Intermediate Hamiltonians for a spiked oscillator in two dimensions

In the continuum in two dimensions, H = −∇² + V(r) (ħ = 1, mass ½), with V(r) = r² + 0.1/r⁶. Bound the lowest level E with m = 0 and with |m| = 1, by splitting off a solvable harmonic Hamiltonian H₀ and projecting the rest on N functions. Errors, in brackets, are relative to the kinetic energy.

Bounds are rounded outwards (lower ones down, upper ones up). Errors come from the printed numbers.

Write H = H₀ + W with W > 0. By Cauchy–Schwarz, W ≥ Σ|i⟩(B⁻¹)ᵢⱼ⟨j| for any N functions, where Bᵢⱼ = ⟨i|1/W|j⟩. Bazley takes H₀'s lowest eigenstates, so the levels are bounded below by those of an N×N matrix, but capped at the first level of H₀ that is left out. Ritz's upper bound uses ⟨i|W|j⟩ in place of B⁻¹. Integrals and eigenvalues are enclosed in interval arithmetic, and errors are measured from the middle of a validated node count's interval. The tables give that matrix's lowest eigenvalue, the cap, and the resulting bounds.

For m = 0, 3.7314 < E < 3.7315, with a kinetic energy near 1.34, and the next level is between 8.130 and 8.131, with a kinetic energy near 3.41. The base potential r² leaves W = 0.1/r⁶. H₀'s levels begin 2, 6 and 10, and its first two reduced radial functions are √r e^(−r²/2) and (1 − r²)√r e^(−r²/2). In the first, ⟨1/W⟩ = 60, whose inverse 0.0166667 replaces a ⟨W⟩ that diverges. For N = 2, with normalized functions, B ≈ [[60.0000, −180.000], [−180.000, 780.000]] and B⁻¹ ≈ [[0.0541667, 0.0125000], [0.0125000, 0.00416667]].
N | matrix's lowest | cap | lower | Ritz | lower, next level
1 | 2.017 | 6 | 2.01 (128%) | infinite | 6.00 (62%)
2 | 2.054 | 10 | 2.05 (125%) | not tried | 6.00 (62%)
3 | 2.114 | 14 | 2.11 (121%) | not tried | 6.01 (62%)
4 | 2.195 | 18 | 2.19 (115%) | not tried | 6.05 (61%)
6 | 2.415 | 26 | 2.41 (99%) | not tried | 6.17 (57%)

Lowering the base to r² − 6 makes W more nearly constant, but lowers the caps. In its lowest state, ⟨1/W⟩ ≈ 0.125025, whose inverse 7.99840 replaces a ⟨W⟩ that diverges. For N = 2, with normalized functions, B ≈ [[0.1250251, −0.03385557], [−0.03385557, 0.1376402]] and B⁻¹ ≈ [[8.56916, 2.10777], [2.10777, 7.78377]].
N | matrix's lowest | cap | lower | Ritz | lower, next level
1 | 3.998 | 0 | 0.00 (278%) | infinite | 0.00 (238%)
2 | 3.526 | 4 | 3.52 (16%) | not tried | 4.00 (121%)
3 | 3.535 | 8 | 3.53 (15%) | not tried | 7.88 (7.3%)
4 | 3.572 | 12 | 3.57 (12%) | not tried | 7.88 (7.3%)
6 | 3.6333 | 20 | 3.633 (7.3%) | not tried | 7.97 (4.7%)
The cap sets the lower bound on E at N = 1.
The lowered base gives the better lower bound on E at N = 2, 3, 4 and 6.

For |m| = 1, 4.430 < E < 4.431, with a kinetic energy near 1.87, and the next level is between 8.693 and 8.694, with a kinetic energy near 3.85. With the base r², H₀'s levels begin 4, 8 and 12, and its first two reduced radial functions are r^(3/2) e^(−r²/2) and (1 − r²/2)r^(3/2) e^(−r²/2). In the first, ⟨1/W⟩ = 240, whose inverse 0.00416667 replaces a ⟨W⟩ that diverges. For N = 2, with normalized functions, B ≈ [[240.000, −509.117], [−509.117, 1680.00]] and B⁻¹ ≈ [[0.0116667, 0.00353554], [0.00353554, 0.00166667]].
N | matrix's lowest | cap | lower | Ritz | lower, next level
1 | 4.004 | 8 | 4.00 (23%) | infinite | 8.00 (18%)
2 | 4.012 | 12 | 4.01 (22%) | not tried | 8.00 (18%)
3 | 4.022 | 16 | 4.02 (22%) | not tried | 8.00 (18%)
4 | 4.033 | 20 | 4.03 (21%) | not tried | 8.01 (18%)
6 | 4.061 | 28 | 4.06 (20%) | not tried | 8.04 (17%)

Lowering the base to r² − 6 makes W more nearly constant, but lowers the caps. In its lowest state, ⟨1/W⟩ ≈ 0.1588806, whose inverse 6.29403 replaces a ⟨W⟩ that diverges. For N = 2, with normalized functions, B ≈ [[0.1588806, −0.008920271], [−0.008920271, 0.1559665]] and B⁻¹ ≈ [[6.31431, 0.361138], [0.361138, 6.43229]].
N | matrix's lowest | cap | lower | Ritz | lower, next level
1 | 4.294 | 2 | 2.00 (130%) | infinite | 2.00 (174%)
2 | 4.283 | 6 | 4.28 (8.0%) | not tried | 6.00 (70%)
3 | 4.287 | 10 | 4.28 (8.0%) | not tried | 8.43 (6.8%)
4 | 4.295 | 14 | 4.29 (7.5%) | not tried | 8.44 (6.6%)
6 | 4.315 | 22 | 4.31 (6.4%) | not tried | 8.47 (5.8%)
The cap sets the lower bound on E at N = 1.
The lowered base gives the better lower bound on E at N = 2, 3, 4 and 6.